Lowest level of a decomino with free and repulsive walls

· A · ·
B C D ·
E F G H
· I J ·

In the union of these 10 unit squares, a particle has the energy ∫|∇ψ|² + ∮αψ², so that ∂ψ/∂n + αψ = 0 on the boundary. Here α = 5 along the left of A and the right of J; and α = 0 (free, or Neumann) on every other wall. Bound the lowest eigenvalue λ, in the continuum. Where is the coarse lower bound's slack?

Bounds are rounded outwards (lower ones down, upper ones up). Gaps come from the printed bounds.

A constant ψ gives λ ≤ (5×2)/10 = 1. Along a straight run of squares, the energy per unit probability is at least the lowest level of an interval with the same length and end coefficients.

direction | runs | length | α at the ends | level ≥
along x | A | 1 | 0, 5 | 1.726
along x | BCD | 3 | 0, 0 | 0
along x | EFGH | 4 | 0, 0 | 0
along x | IJ | 2 | 0, 5 | 0.510
along y | ACFI | 4 | 0, 0 | 0
along y | BE | 2 | 0, 0 | 0
along y | DGJ | 3 | 0, 0 | 0
along y | H | 1 | 0, 0 | 0

No square's two runs are cheaper than B's, so slicing gives only λ ≥ 0.

From above, try a piecewise bilinear ψ with these corner values:

 ·  0  8  ·  ·
17  8 13 17  ·
18 17 16 15 13
20 19 15  8 14
 · 18 14  1  ·

Summed over A to J, ∫|∇ψ|² = (516 + 364 + 276 + 40 + 30 + 48 + 228 + 142 + 102 + 732)/6 = 413 and ∫ψ² = (2148 + 8266 + 6690 + 8386 + 12336 + 10122 + 6666 + 5680 + 9852 + 3606)/36 = 6146/3. The integral of ψ² is 137/3 where α = 5. So λ ≤ 962/3073 ≤ 0.3131.

Hersch's method gives each shared edge its own number p, and adds p∫ψ² over that edge to the energy on one side and −p∫ψ² on the other, which changes nothing in total. Each square then separates into intervals with these Robin coefficients at their ends (α at walls), and λ is at least the lowest square's level. The table gives each interval's two coefficients and its ground state, with rounded constants and coordinates measured within the square, and adds up the exact levels, each rounded down.

square | x ends: ground state | y ends: ground state | level ≥
A | (5, 0): cos(1.31(1−x)) | (−1.05, 0): cosh(1.24(1−y)) | 1.726 − 1.541 = 0.185
B | (0, 0.31): cos(0.530x) | (−0.09, 0): cosh(0.305(1−y)) | 0.280 − 0.093 = 0.187
C | (−0.31, −0.22): cosh(0.746(1−x) − 0.30) | (−0.02, 1.05): cos(0.861y + 0.023) | −0.557 + 0.741 = 0.184
D | (0.22, 0): cos(0.453(1−x)) | (−0.02, 0): cosh(0.142(1−y)) | 0.204 − 0.021 = 0.183
E | (0, 0.11): cos(0.326x) | (0, 0.09): cos(0.296y) | 0.106 + 0.087 = 0.193
F | (−0.11, 0.17): cos(0.201x + 0.50) | (0.13, 0.02): cos(0.381y − 0.33) | 0.040 + 0.145 = 0.185
G | (−0.17, −0.2): cosh(0.618x − 0.28) | (0.68, 0.02): cos(0.758y − 0.73) | −0.382 + 0.574 = 0.192
H | (0.2, 0): cos(0.433(1−x)) | (0, 0): 1 | 0.187
I | (0, 0.36): cos(0.566x) | (0, −0.13): cosh(0.369y) | 0.320 − 0.136 = 0.184
J | (−0.36, 5): sin(1.03(1−x) + 0.20) | (0, −0.68): cosh(0.930y) | 1.064 − 0.866 = 0.198

Hence λ ≥ 0.183, set by D. Subdividing tightens this. Each row below uses the optimal p on its grid for the lower bound, and Rayleigh–Ritz with piecewise biquadratic functions for the upper one. Graded parts grow as 1:3:5:… from both ends.

parts per side | numbers p | functions | lower | upper | gap/upper | time
1 | 12 | 57 | 0.188 | 0.253 | 26% | 5 ms
2 equal | 64 | 193 | 0.209 | 0.242 | 14% | 10 ms
4 graded | 288 | 705 | 0.2264 | 0.2358 | 4.0% | 30 ms
8 graded | 1216 | 2689 | 0.2321 | 0.2347 | 1.1% | 0.1 s
16 graded | 4992 | 10497 | 0.23381 | 0.23446 | 0.28% | 0.6 s

With undivided squares, the best p makes all 10 levels equal, and their Lagrange multipliers act as probabilities. On the best trial state the 10 inequalities have a total slack of 0.23446 − 0.188 ≈ 0.046. The shares, uncertified, are:

square | multiplier | trial probability | slack
E | 14.8% | 15.7% | 0.3%
B | 13.2% | 12.8% | 13.4%
F | 12.1% | 12.6% | 1.3%
D | 11.6% | 11.4% | 3.3%
I | 10.2% | 10.8% | 0.5%
H | 12.2% | 10.5% | 10.0%
G | 9.9% | 9.6% | 14.0%
C | 9.6% | 9.6% | 11.2%
J | 4.0% | 4.4% | 24.9%
A | 2.4% | 2.6% | 21.1%